Bounding an observable with 2-RDM conditions: 7 electrons in 7 orbitals of O=CH···H···AlH₂ with H1 1.50 Å from C and 1.67 Å from Al

The reacting complex O=CH···H···AlH₂, with H1 1.50 Å from C and 1.67 Å from Al, in a straight line. Bond lengths in Å: C–O 1.19; C–H4 1.10. We keep 7 electrons in 7 localized ROHF/cc-pVDZ orbitals of the doublet, and freeze the other 24. Filled in the mean field: 1 = σ(C–H4), 2 = σ(C–H1–Al), 3 = π(C–O). Half filled: 4 = sp(C) − sp(Al). Empty: 5 = π*(C–O), 6 = σ*(C–H1–Al), 7 = σ*(C–H4).

H = Σ h_pq E_pq + ½ Σ (pq|rs)(E_pq E_rs − δ_qr E_ps), where E_pq = a_p†a_q + b_p†b_q, and a and b annihilate up and down electrons. Our bounds are for this finite model, defined by these rounded integrals, with h_pq = h_qp, (pq|rs) = (qp|rs) = (rs|pq) and all others zero. Repulsion integrals under 15 were replaced by their mean field. All energies are in millihartree.
h11 = −3132, h22 = −2559, h33 = −2695, h44 = −2362, h55 = −2552, h66 = −1711, h77 = −2191, h12 = −119, h14 = −95, h16 = −20, h17 = −298, h24 = −404, h26 = 171, h27 = 80, h35 = −215, h46 = −439, h47 = 74, h67 = 36
(11|11) = 698, (11|22) = 299, (11|33) = 354, (11|44) = 381, (11|55) = 456, (11|66) = 271, (11|77) = 620, (22|22) = 525, (22|33) = 256, (22|44) = 384, (22|55) = 306, (22|66) = 469, (22|77) = 289, (33|33) = 595, (33|44) = 336, (33|55) = 527, (33|66) = 239, (33|77) = 377, (44|44) = 399, (44|55) = 392, (44|66) = 346, (44|77) = 377, (55|55) = 564, (55|66) = 281, (55|77) = 457, (66|66) = 451, (66|77) = 265, (77|77) = 614
(14|14) = 41, (15|15) = 43, (17|17) = 132, (24|24) = 87, (26|26) = 107, (35|35) = 153, (45|45) = 25, (46|46) = 61, (47|47) = 41, (57|57) = 22
(11|14) = −33, (11|17) = 37, (11|24) = 104, (11|35) = 97, (11|46) = 104, (11|47) = 51, (22|12) = 22, (22|14) = 45, (22|17) = 38, (22|26) = −124, (22|35) = 49, (22|46) = 35, (22|47) = −22, (33|17) = 66, (33|24) = 76, (33|27) = −25, (33|35) = −100, (33|46) = 89, (33|47) = −46, (33|67) = −30, (44|12) = 21, (44|14) = 38, (44|16) = 20, (44|17) = 54, (44|24) = 66, (44|26) = −18, (44|27) = −15, (44|35) = 46, (44|46) = 73, (44|47) = −21, (55|12) = 15, (55|14) = 25, (55|16) = 21, (55|17) = 99, (55|24) = 104, (55|27) = −23, (55|46) = 112, (55|47) = −32, (55|67) = −24, (66|12) = 17, (66|14) = 38, (66|17) = 37, (66|26) = −114, (66|35) = 41, (66|46) = 24, (66|47) = −21, (77|14) = −35, (77|17) = 22, (77|24) = 103, (77|35) = 75, (77|46) = 105, (77|47) = 33
(12|14) = 21, (12|17) = 16, (13|15) = 23, (14|16) = 16, (14|17) = 39, (15|45) = 19, (15|57) = 25, (16|17) = 15, (17|24) = 25, (17|27) = −20, (17|35) = 31, (17|46) = 28, (17|47) = −40, (24|35) = 26, (24|46) = 58, (27|47) = 19, (35|46) = 19, (35|47) = 16, (47|67) = 17

We want two-sided bounds on A = E42, the one-electron density matrix element between σ(C–H1–Al) and orbital 4, in the lowest doublet. Which conditions matter for it? The variational 2-RDM (two-electron reduced density matrix) lower bound, or bootstrap, is a semidefinite program. Its unknowns are the one- and two-body moments (expectation values), and it minimizes ⟨H⟩ under conditions that the true state meets. The moments that it finds, the minimizer, need not be those of any state. They can be taken real, and averaged over spin rotations and the changes of orbitals' signs that leave H unchanged. For an open shell, averaging over rotations makes the program smaller but the bound weaker. We start with the sum rules ⟨N⟩ = 7, ⟨E_pq N⟩ = 7⟨E_pq⟩ and ⟨S²⟩ = ¾, and with ⟨O†O⟩ ≥ 0 for every O that removes two electrons (the P condition), adds two (Q) or moves one (G). To bound A, we minimize ⟨A⟩ or ⟨−A⟩ instead, with the ceiling ⟨H⟩ ≤ −11666.32, which is just above the energy of CISD (up to two electrons moved from 2221000). We build several such CI states with the help of the exact eigenvector, and pick one with a small error. At each step we try further conditions, going on to larger ones, up to a limit, if none gains much. We shortlist them by their results, and from that list keep the cheapest that narrows the range at least nine tenths as much as the best. Tables also give the gain in the energy bound.

For orbital 1, say, α1 = a1†a1, β1 = b1†b1, α1′ = 1 − α1, n1 = E11, m1 = 2 − n1, S1 is its spin, and z1 and s1 project on zero and single occupation. A configuration lists the number of electrons in each orbital. We compare with a trial state, here the lowest doublet eigenvector, at −11668.895. Its main configurations, with their weights rounded down, are 2221000 93.8%, 2201200 2.9%, 2121010 1.0%, 2021020 0.62%, 0221002 0.48%, 2211100 0.21%. Numbers are computed in floating point unless they are called proved. Proved bounds are rounded outwards. Unproved energies and gains can be off by 1 in their last digit, as we round them so that they add up. Working uses the printed numbers, an expectation value given without working uses the unrounded moments, and a 0 may be a small number rounded.

The trial state has ⟨A⟩ = 0.0113. Adding λA to H, made Hermitian, would change its energy by λ⟨A⟩ − ½χλ² to second order, with χ = 1.52 per hartree. So actual states with a small extra energy g can shift ⟨A⟩ by about √(2χg). P, Q and G bound the energy by −11681.882, which is g = 15.562 below the ceiling, and that suggests a range of ±0.2175. Diagonalizing H + λA for all λ shows that actual doublet states within that g shift it by −0.2127 and +0.2112 at most.

Step 1. The range is −0.1977 to 0.2224, a width of 0.4201. We always look at the end that is further from the trial state's value. Here that is the upper end, the minimizer of ⟨−A⟩. We show a few of the moments, rounded, in units of 10⁻³. We mostly pick ones that differ a lot from the trial state's, or that A or a test below depends on.
moment | meaning | trial state | minimizer
m2 | holes in σ(C–H1–Al) | 25 | 83
s4 | orbital 4 singly occupied | 994 | 919
m3n5 | holes in π(C–O) times electrons in π*(C–O) | 125 | 147
S4·S5 | spin correlation of orbital 4 and π*(C–O) | 0 | 18
E42 | an electron from σ(C–H1–Al) to orbital 4 | 11 | 222
E62 | an electron from σ(C–H1–Al) to σ*(C–H1–Al) | 0 | −3
E64m2 | an electron from orbital 4 to σ*(C–H1–Al), times holes in σ(C–H1–Al) | −1 | −34
Against the trial state, the minimizer changes the terms of H that move no electrons by +38.62. Among the others, it saves most on moving an electron from σ(C–H1–Al) to σ*(C–H1–Al) (−5.55), then an electron from orbital 4 to σ*(C–H1–Al) (−3.00), then a pair from σ(C–H1–Al) to σ*(C–H1–Al) (−2.77).

In the first two steps we search separately for broken equations ⟨[H, E_pq]⟩ = 0, and may reserve a numbered test for one of them, even if other kinds of test promise more. To find the other numbered tests, we scan thousands of simple inequalities at the minimizer, and pick a few that it breaks, favouring short ones with a large estimated gain.

(1) An eigenstate's energy doesn't change to first order when orbital 4 is rotated into σ(C–H1–Al), so ⟨[H, E24]⟩ = 0. We write out the commutator's largest terms, with the moments as plain numbers, and add the others last.
⟨[H, E24]⟩ = ⟨−513 E42 + 65 − 66 s4 + 159 E42n4 − 104 n5 + 240 E64m2 − 98 E64m4 + …⟩ = −513(0.2224) + 65 − 66(0.919) + 159(0.2053) − 104(0.0836) + 240(−0.0343) − 98(−0.0724) + 17.3 ≈ −69.63, which is impossible.

(2) X = β4 + α5 − α3′ takes integer values, so X(X − 1) ≥ 0.
⟨½X(X − 1)⟩ = ⟨α3′ − α3′β4 − α3′α5 + β4α5⟩ = 38 − 25 − 38 + 15 = −10, which is impossible. The trial state gives 0.4.

(3) The spin of orbital 4 can couple to π*(C–O) only while that holds one electron, and S4·S5 is −¾ in a singlet and ¼ in a triplet. So S4·S5 ≤ ¼ s5.
⟨¼ s5 − S4·S5⟩ = ¼(5) − 18 = −16.75, which is impossible. The trial state gives 1.

Erdahl's T2 condition is ⟨O†O + OO†⟩ ≥ 0 for any sum O of products of a creator followed by two annihilators. The three-body terms cancel. T2′ extends T2 by letting each of its two squares add its own single annihilators, on any of the same orbitals, to O. Braces limit O to some orbitals. We can ask that a few orbitals have a positive reduced density matrix, with only the electron numbers and spins that the other orbitals can complete. Its higher moments are new unknowns, shared with any other condition on those orbitals. A triangle inequality says that the probabilities of an occupation pattern on three spin orbitals and of its opposite have a nonnegative sum. The Brillouin conditions are ⟨[H, E_pq]⟩ = 0, which holds in any eigenstate. The stability condition is ⟨[O†, [H, O]]⟩ ≥ 0 for every combination O of the E_pq, which keeps N and S and so can't lower the energy.
A condition's cost is its number of Lagrange multipliers: one for an equation or inequality, and r(r + 1)/2 for each spin block with r rows, which makes 3724 for P, Q and G.
To search for good orbitals for a type of condition, we estimate the gains of many choices for the end that we look at, solve with up to three of the most promising, and list the best for that end. Other candidates may just take the orbitals of a numbered test. In all we solve with 18 conditions, and list 10. From a long list like this one we also drop some at random, but never the best of all for that end.
condition | cost | energy gain | least ⟨A⟩ | greatest ⟨A⟩ | width
(2) alone | 1 | 0.773 | −0.1947 | 0.2177 | 0.4124
(3) alone | 1 | 0.900 | −0.1926 | 0.2169 | 0.4095
(1) alone | 1 | 0.000 | −0.1024 | 0.1374 | 0.2398
Brillouin conditions | 21 | 0.000 | −0.0873 | 0.1083 | 0.1956
(3) for every choice of orbitals | 42 | 1.279 | −0.1918 | 0.2151 | 0.4069
density matrix of {3,4,5} | 105 | 1.813 | −0.1878 | 0.2128 | 0.4006
density matrix of {2,4,6} | 105 | 2.118 | −0.1877 | 0.2075 | 0.3952
T2′ on {2,4,6} | 606 | 2.009 | −0.1883 | 0.2086 | 0.3969
all triangle inequalities | 728 | 2.327 | −0.1874 | 0.2106 | 0.3980
stability condition | 1225 | 0.000 | −0.1977 | 0.2224 | 0.4201
The Brillouin conditions close 0% of the energy gap, but 53% of the range. We keep the Brillouin conditions.

Step 2. We look at the lower end, the minimizer of ⟨A⟩.
moment | meaning | trial state | minimizer
s4 | orbital 4 singly occupied | 994 | 924
m2n6 | holes in σ(C–H1–Al) times electrons in σ*(C–H1–Al) | 37 | 58
S4·S5 | spin correlation of orbital 4 and π*(C–O) | 0 | 24
E42 | an electron from σ(C–H1–Al) to orbital 4 | 11 | −87
E53² | a pair from π(C–O) to π*(C–O) | −340 | −390

(4) X = α4 + α6 − α2′ takes integer values, so X(X − 1) ≥ 0.
⟨½X(X − 1)⟩ = ⟨α2′ − α2′α4 − α2′α6 + α4α6⟩ = 21 − 18 − 14 + 3 = −8, which is impossible. The trial state gives 0.3.

(5) Let T = S3 + S5, the spin of π(C–O) and π*(C–O), and R = S − T. They must couple to spin ½, so T·S = ½(S² + T² − R²) is 0 if T² = 0, and otherwise has these ranges: T² = ¾, −¼ to ¾; T² = 2, −½ to 1. So T² − T·S ≥ 0.
⟨T·R⟩ = ⟨S1·S3 + S2·S3 + S3·S4 + S3·S6 + S3·S7 + S1·S5 + S2·S5 + S4·S5 + S5·S6 + S5·S7⟩ = −2 + 0 + 4 + 1 + 1 + 1 + 0 + 24 + 1 + 1 = 31
With T·S = T² + T·R, ⟨T² − T·S⟩ = ⟨−T·R⟩ = −31, which is impossible. The trial state gives 0.

T1 is like T2, but for products of three annihilators. Three sets in braces give the orbitals for each of O's three factors. Doublet or quartet limits O to that spin.
We solve with 23 conditions, and list 10.
condition | cost | energy gain | least ⟨A⟩ | greatest ⟨A⟩ | width
(5) alone | 1 | 1.412 | −0.0790 | 0.0960 | 0.1750
(4) alone | 1 | 1.432 | −0.0800 | 0.0968 | 0.1768
(5) for every choice of orbitals | 21 | 1.910 | −0.0769 | 0.0940 | 0.1709
(4) for every choice of orbitals | 35 | 1.696 | −0.0789 | 0.0955 | 0.1744
density matrix of {2,4,6} | 105 | 2.123 | −0.0747 | 0.0892 | 0.1639
doublet T2 on {3,5,7}†{2,4}{4,5,6} | 561 | 1.639 | −0.0828 | 0.1016 | 0.1844
T2 on {1,3,4}†{1,3}{4,5,7} | 837 | 2.059 | −0.0807 | 0.1026 | 0.1833
T1 on {1,3,4,5,7} | 875 | 4.771 | −0.0637 | 0.0899 | 0.1536
density matrix of {1,2,4,6} | 943 | 3.818 | −0.0666 | 0.0801 | 0.1467
T2′ on {1,2,4,6}†{2,4}{1,4,6} | 1588 | 2.388 | −0.0748 | 0.0908 | 0.1656
We keep the density matrix of {1,2,4,6}.

Step 3. We look at the lower end, the minimizer of ⟨A⟩. The unit is now 10⁻⁴.
moment | meaning | trial state | minimizer
s4 | orbital 4 singly occupied | 9941 | 9636
S4·S5 | spin correlation of orbital 4 and π*(C–O) | 2 | 207
S4·S6 | spin correlation of orbital 4 and σ*(C–H1–Al) | −53 | −10
E42 | an electron from σ(C–H1–Al) to orbital 4 | 113 | −666
E53² | a pair from π(C–O) to π*(C–O) | −3402 | −3762

(6) While orbital 4 holds one electron, the other orbitals have spin 0 or 1, to make ½ in all. Then S4·S = ½(S² + S4² − (S − S4)²) is ¾ or −¼. So S4·S ≤ ¾ s4.
⟨S4·S⟩ = ⟨¾ s4 + S1·S4 + S2·S4 + S3·S4 + S4·S5 + S4·S6 + S4·S7⟩ = ¾(9636) + (−13) + (−12) + (−76) + 207 + (−10) + 3 = 7326
⟨¾ s4 − S4·S⟩ = ¾(9636) − 7326 = −99, which is impossible. The trial state gives 106.

(7) W = S3·S5 − 2 S4·S5 vanishes unless π*(C–O) has an unpaired electron. If only orbital 3 has one too, W ≥ −¾, and if only 4 has, W ≥ −½. If both have, W is −¼ in the quartet and ¼ ± ½√7 in the doublets. So, rounding down, W ≥ −(9/8) s5.
⟨(9/8) s5 + S3·S5 − 2 S4·S5⟩ = (9/8)(158) + (−66) − 2(207) ≈ −302, which is impossible. The trial state gives 14.3.

Three-positivity is ⟨O†O⟩ ≥ 0 for every O with terms of degree one and three, with the three-body moments as new unknowns.
We solve with 22 conditions, and list 10.
condition | cost | energy gain | least ⟨A⟩ | greatest ⟨A⟩ | width
(6) alone | 1 | 0.000 | −0.0661 | 0.0801 | 0.1462
(7) alone | 1 | 0.633 | −0.0652 | 0.0787 | 0.1439
(6) for every choice of orbitals | 7 | 0.222 | −0.0653 | 0.0798 | 0.1451
density matrix of {3,4,5} | 105 | 0.845 | −0.0637 | 0.0771 | 0.1408
T1 on {1,4}{1,3,5}{4,5,7} | 396 | 1.686 | −0.0585 | 0.0759 | 0.1344
density matrices of {1,4,5}, {3,4,5}, {4,5,6} and {4,5,7} | 420 | 1.584 | −0.0595 | 0.0759 | 0.1354
three-positivity on {1,4,5} | 1094 | 1.232 | −0.0615 | 0.0783 | 0.1398
quartet T2 on {1,2,3,4,5,7}†{1,3,5,7}{3,4,5,7} | 1830 | 3.528 | −0.0502 | 0.0716 | 0.1218
T1 on {1,2,3,4,5,7} | 2695 | 4.320 | −0.0465 | 0.0651 | 0.1116
T2′ on {1,4,5,7} | 2928 | 3.658 | −0.0498 | 0.0727 | 0.1225
We keep T1 on {1,2,3,4,5,7}.

Step 4. We look at the lower end, the minimizer of ⟨A⟩.
moment | meaning | trial state | minimizer
s4 | orbital 4 singly occupied | 9941 | 9769
z1 | σ(C–H4) empty | 68 | 87
m3n5 | holes in π(C–O) times electrons in π*(C–O) | 1254 | 1496
E42 | an electron from σ(C–H1–Al) to orbital 4 | 113 | −465
E53² | a pair from π(C–O) to π*(C–O) | −3402 | −3624

(8) X = α5 + β6 − α3′ takes integer values, so X(X − 1) ≥ 0.
⟨½X(X − 1)⟩ = ⟨α3′ − α3′α5 − α3′β6 + α5β6⟩ = 391 − 391 − 42 + 21 = −21, which is impossible. The trial state gives 0.2.

(9) This tests the amplitude for moving two electrons from σ(C–H4) and orbital 4 to σ*(C–H4) with the T2 operators u = b1†a1a7, v = b4†a1a7 and w = b7†a1a4, writing (u,v) for ⟨u†v + vu†⟩.
(u,u) = ⟨α1β1′α7 + α1′β1α7′⟩ = ⟨α1′ − α1′β1′ − α1′α7 + β1′α7⟩ = 96 − 87 − 82 + 72 = −1, which is already impossible
(v,v) = ⟨α1β4′α7 + α1′β4α7′⟩ = ⟨α7 + α1′β4 − α1′α7 − β4α7⟩ = 97 + 37 − 82 − 32 = 20
(w,w) = ⟨α1α4β7′ + α1′α4′β7⟩ = ⟨α4 − α1′α4 + α1′β7 − α4β7⟩ = 4958 − 42 + 72 − 32 = 4956
(u,v) = ⟨b4†b1α1′ − b4†b1α7⟩ = 4 − 17 = −13
(u,w) = ⟨−a7†b7†b1a4⟩ = −243
(v,w) = ⟨−a7†b7†b4a4⟩ = 0
For O = 20u + 7v + w, (O,O) = 400(−1) + 49(20) + 4956 + 280(−13) + 40(−243) + 14(0) = −7824, which is impossible. The trial state gives 2646.

We solve with 23 conditions, and list 10.
condition | cost | energy gain | least ⟨A⟩ | greatest ⟨A⟩ | width
(8) alone | 1 | 0.140 | −0.0457 | 0.0647 | 0.1104
T2 on {1,4,7}†{1}{4,7} | 99 | 0.376 | −0.0443 | 0.0647 | 0.1090
density matrix of {3,5,6} | 105 | 0.174 | −0.0457 | 0.0641 | 0.1098
T2 on {1,4,7} | 423 | 0.401 | −0.0442 | 0.0643 | 0.1085
T1 on {1,2,4,6,7} | 875 | 0.471 | −0.0442 | 0.0625 | 0.1067
density matrix of {1,2,4,7} | 943 | 1.114 | −0.0402 | 0.0602 | 0.1004
density matrices of {1,2,4,7} and {1,4,5,7} | 1886 | 1.661 | −0.0374 | 0.0585 | 0.0959
quartet T2 on {1,2,3,4,6,7} | 4095 | 1.187 | −0.0414 | 0.0604 | 0.1018
all of T1 | 6958 | 1.737 | −0.0394 | 0.0569 | 0.0963
quartet T2 | 10878 | 1.527 | −0.0389 | 0.0584 | 0.0973
We keep the density matrices of {1,2,4,7} and {1,4,5,7}.

Step 5. We look at the lower end, the minimizer of ⟨A⟩.
moment | meaning | trial state | minimizer
n5 | electrons in π*(C–O) | 676 | 839
s4 | orbital 4 singly occupied | 9941 | 9849
m3n5 | holes in π(C–O) times electrons in π*(C–O) | 1254 | 1461
E42 | an electron from σ(C–H1–Al) to orbital 4 | 113 | −374
E53² | a pair from π(C–O) to π*(C–O) | −3402 | −3613

(10) This tests the amplitude for moving an electron from σ*(C–H1–Al) to σ*(C–H4) with the T1 operators u = a3a5b6, v = a3a5b7 and w = a3b5a7.
(u,u) = ⟨α3α5β6 + α3′α5′β6′⟩ = ⟨α3′ − α3′α5 − α3′β6 + α5β6⟩ = 382 − 382 − 32 + 24 = −8, which is already impossible
(v,v) = ⟨α3α5β7 + α3′α5′β7′⟩ = ⟨α3′ − α3′α5 − α3′β7 + α5β7⟩ = 382 − 382 − 16 + 17 = 1
(w,w) = ⟨α3β5α7 + α3′β5′α7′⟩ = ⟨α3′ − α3′β5 − α3′α7 + β5α7⟩ = 382 − 348 − 16 + 17 = 35
(u,v) = ⟨−b7†b6α3′ + b7†b6α5⟩ = −(−10) + 12 = 22
(u,w) = ⟨−a7†b5†b6a5⟩ = 6
(v,w) = ⟨−a5†b7†b5a7⟩ = −1
For O = 4u − 3v − w, (O,O) = 16(−8) + 9(1) + 35 − 24(22) − 8(6) + 6(−1) = −666, which is impossible. The trial state gives 26.7.

We solve with 14 conditions, and list 8.
condition | cost | energy gain | least ⟨A⟩ | greatest ⟨A⟩ | width
(10) alone | 1 | 0.096 | −0.0367 | 0.0579 | 0.0946
T1 on {3}{5}{6,7} | 13 | 0.180 | −0.0365 | 0.0576 | 0.0941
T1 on {3}{5,6}{2,4,5,7} | 148 | 0.192 | −0.0363 | 0.0574 | 0.0937
density matrix of {1,4,6,7} | 943 | 0.679 | −0.0347 | 0.0548 | 0.0895
three-positivity on {1,3,5} | 1094 | 0.037 | −0.0372 | 0.0584 | 0.0956
T2 on {2,3,4,5} | 2380 | 0.031 | −0.0368 | 0.0576 | 0.0944
all of T1 | 6958 | 1.166 | −0.0336 | 0.0524 | 0.0860
T2 on {2,3,4,5,7}†{2,3,4,5}{3,4,5,6} | 7945 | 0.379 | −0.0355 | 0.0567 | 0.0922
We keep all of T1.

In one more step we solve with 11 conditions, but the one that we would keep narrows the range by only 3%. We stop without it.

For comparison, we add whole conditions to P, Q and G in place of ours.
condition | cost | energy gap | width | width with the Brillouin conditions too
all of T1 | 6958 | 3.685 | 0.2737 | 0.1019
all of T2′ | 74781 | 0.317 | 0.1865 | 0.0637

For the member of the multiplet with Sz = S, which S₊ annihilates, instead of the average over rotations, P, Q and G alone would cost 10675 and leave an energy gap of 6.726.

For the conditions that we kept, the Lagrange multipliers write A and −A as constants plus terms with nonnegative expectation values (sum-of-squares certificates, too long to print). Rounding them and the trial state, checking in exact arithmetic and rounding the result outwards proves −0.0336 ≤ ⟨A⟩ ≤ 0.0525.